²⁹Si in the d5/2–s1/2–d3/2 shell model with a Gaussian force

²⁹Si is modelled as six protons and seven neutrons outside an inert ¹⁶O core, in the finite basis of the orbits 0d5/2, 1s1/2 and 0d3/2 at ε = 0, 0.9 and 5.1 MeV. They interact only through the force v exp(−r₁₂²/(0.6 b)²), for oscillator orbitals of length b, with v = −72, −48, −12 and 30 MeV in triplet-even, singlet-even, triplet-odd and singlet-odd states. Bound the ground-state energy E, the lowest of 80,115 levels.

Bounds are rounded outwards (lower ones down, upper ones up). Gaps come from the printed numbers, and each set of other percentages is rounded to sum to 100%, counting any unlisted rest.

Diagonal elements of the interaction V, in MeV:
d5/2–d5/2, J = 0…5: −1.70, −1.15, −0.51, −0.83, −0.26, −1.63
d5/2–s1/2, J = 2, 3: −0.44, −1.43 (T = 0) and −0.61, −0.09 (T = 1)
d5/2–d3/2, J = 1…4: −2.97, −1.36, −0.68, −1.63 (T = 0) and −0.15, −0.31, −0.06, −0.88 (T = 1)
s1/2–s1/2, J = 0, 1: −1.35, −2.02
s1/2–d3/2, J = 1, 2: −1.43, −0.77 (T = 0) and −0.09, −0.43 (T = 1)
d3/2–d3/2, J = 0…3: −1.19, −0.95, −0.30, −1.35
Between J = 0 pairs in d5/2, s1/2, d3/2, V ≈ [−1.70, −0.53, −1.26; −0.53, −1.35, −0.43; −1.26, −0.43, −1.19].

Average over all determinants of protons (d5/2)⁶, neutrons (d5/2)⁶ (s1/2)¹. Pair counts times means of the unrounded V, isospin 0 then 1, are 21·(−1.2960) + 45·(−0.4404) for d5/2–d5/2 and 3·(−1.0198) + 9·(−0.3023) for d5/2–s1/2. With Σε = 0.9, this centroid gives E ≤ −51.91.

H is the sum over 78 pairs of V + (ε₁ + ε₂)/12, whose lowest eigenvalues, with their (J, T), are at least −4.222 (1, 0), −2.752 (0, 1), −2.203 (3, 0) and −1.949 (2, 0). So E ≥ 78·(−4.222) ≥ −329.32. By Sasaki's bound one pair state holds at most (13 − 1)/2 = 6 pairs, so filling the multiplets gives E ≥ 18·(−4.222) + 18·(−2.752) + 42·(−2.203) ≥ −218.06.

Minimizing ⟨H⟩ over two-body density matrices that obey necessary conditions gives a lower bound. Coupled to good angular momentum, the matrix has 63 entries, with ⟨T²⟩ ≥ 3/4. D, Q and G require ⟨O†O⟩ ≥ 0 for O = aa, a†a† and a†a, and T1 and T2 require ⟨O†O + OO†⟩ ≥ 0 for a†a†a† and a†a†a, in blocks labelled by the rank and isospin of O. Where a row's optimum clearly violates a block not yet imposed, one is named.
conditions | blocks, largest size | E ≥ | gap | violated eigenvalue | time
D | 10, 5 | −249.91 | 6658% | G(1, 0): −6.4 | 30 ms
DQ | 20, 5 | −184.70 | 4432% | G(1, 0): −4.2 | 60 ms
DG | 22, 8 | −60.82 | 204% | Q(3, 0): −0.16 | 80 ms
DQG | 32, 8 | −59.58 | 162% | T2(3/2, 1/2): −0.14 | 90 ms
+T1 | 45, 22 | −58.82 | 136% | T2(5/2, 1/2): −0.093 | 0.2 s
+T2 | 60, 66 | −57.56 | 93% | – | 1 s
From above, Hartree–Fock (0.1 s) gives −52.22 and diagonalization (80,115 states, 9.8 s) gives −54.84. So −57.56 ≤ E ≤ −54.84 MeV, with the lower bound from the +T2 row, whose own certificate isn't printed. Gaps to that upper bound are shares of 2.93 MeV, the trial state's gain below the centroid.

In the trial state, the DQG certificate's squares make up its gap of 4.74 MeV (G 76%, Q 21%, D 3%). Of its 12 G blocks, these matter most. Listed, from unrounded values, are the lowest eigenvalue at the DQ optimum, the MeV lost if the block is dropped, its squares' value in the trial state, and the main transitions in its leading square.
block | eigenvalue | loss | value | transitions
(1, 1) | −1.13 | 6.5 | 1.31 | 53% d3/2→d5/2, 20% d5/2→d5/2, 13% s1/2→s1/2
(1, 0) | −4.17 | 4.8 | 0.29 | 50% d3/2→d3/2, 34% d5/2→d5/2, 15% d3/2→d5/2
(2, 1) | −1.09 | 2.0 | 0.36 | 40% d3/2→d5/2, 18% d3/2→s1/2, 15% d3/2→d3/2
(2, 0) | −4.13 | 1.5 | 0.70 | 45% d3/2→s1/2, 29% s1/2→d5/2, 13% d5/2→s1/2
(3, 0) | −4.14 | 1.3 | 0.38 | 53% d3/2→d5/2, 21% d5/2→d5/2, 21% d3/2→d3/2
(0, 1) | 0.02 | 0.11 | 0.16 | 41% s1/2→s1/2, 40% d3/2→d3/2, 19% d5/2→d5/2
(3, 1) | −1.17 | 0.081 | 0.32 | 25% d3/2→d5/2, 25% d5/2→d5/2, 20% s1/2→d5/2
(4, 0) | −2.20 | 0.048 | 0.08 | 85% d3/2→d5/2, 15% d5/2→d3/2

The orbits' occupations (uncertified), and the number of pairs in the fullest J = 0 isotriplet, with I the total spin:
optimum | d5/2 | s1/2 | d3/2 | pairs | ⟨I²⟩
DQ | 6.83 | 2.17 | 4.00 | 37.73 | −519.4
DQG | 8.96 | 2.57 | 1.47 | 2.75 | 0.2
+T1 | 8.92 | 2.61 | 1.46 | 2.67 | 0.7
+T2 | 9.35 | 2.76 | 0.89 | 2.73 | 2.3
Hartree–Fock | 9.86 | 2.89 | 0.24 | 2.22 | 13.5
diagonalization | 10.42 | 2.04 | 0.54 | 2.83 | 0.8

With ⟨H⟩ ≤ −54.84 added, the last rung proves that the lowest state has, on average, 7.21 to 11.65 nucleons in d5/2, 0.41 to 4.00 in s1/2 and 0.04 to 2.73 in d3/2. So d5/2 holds at least 0.35 fewer than the 12 of simple filling.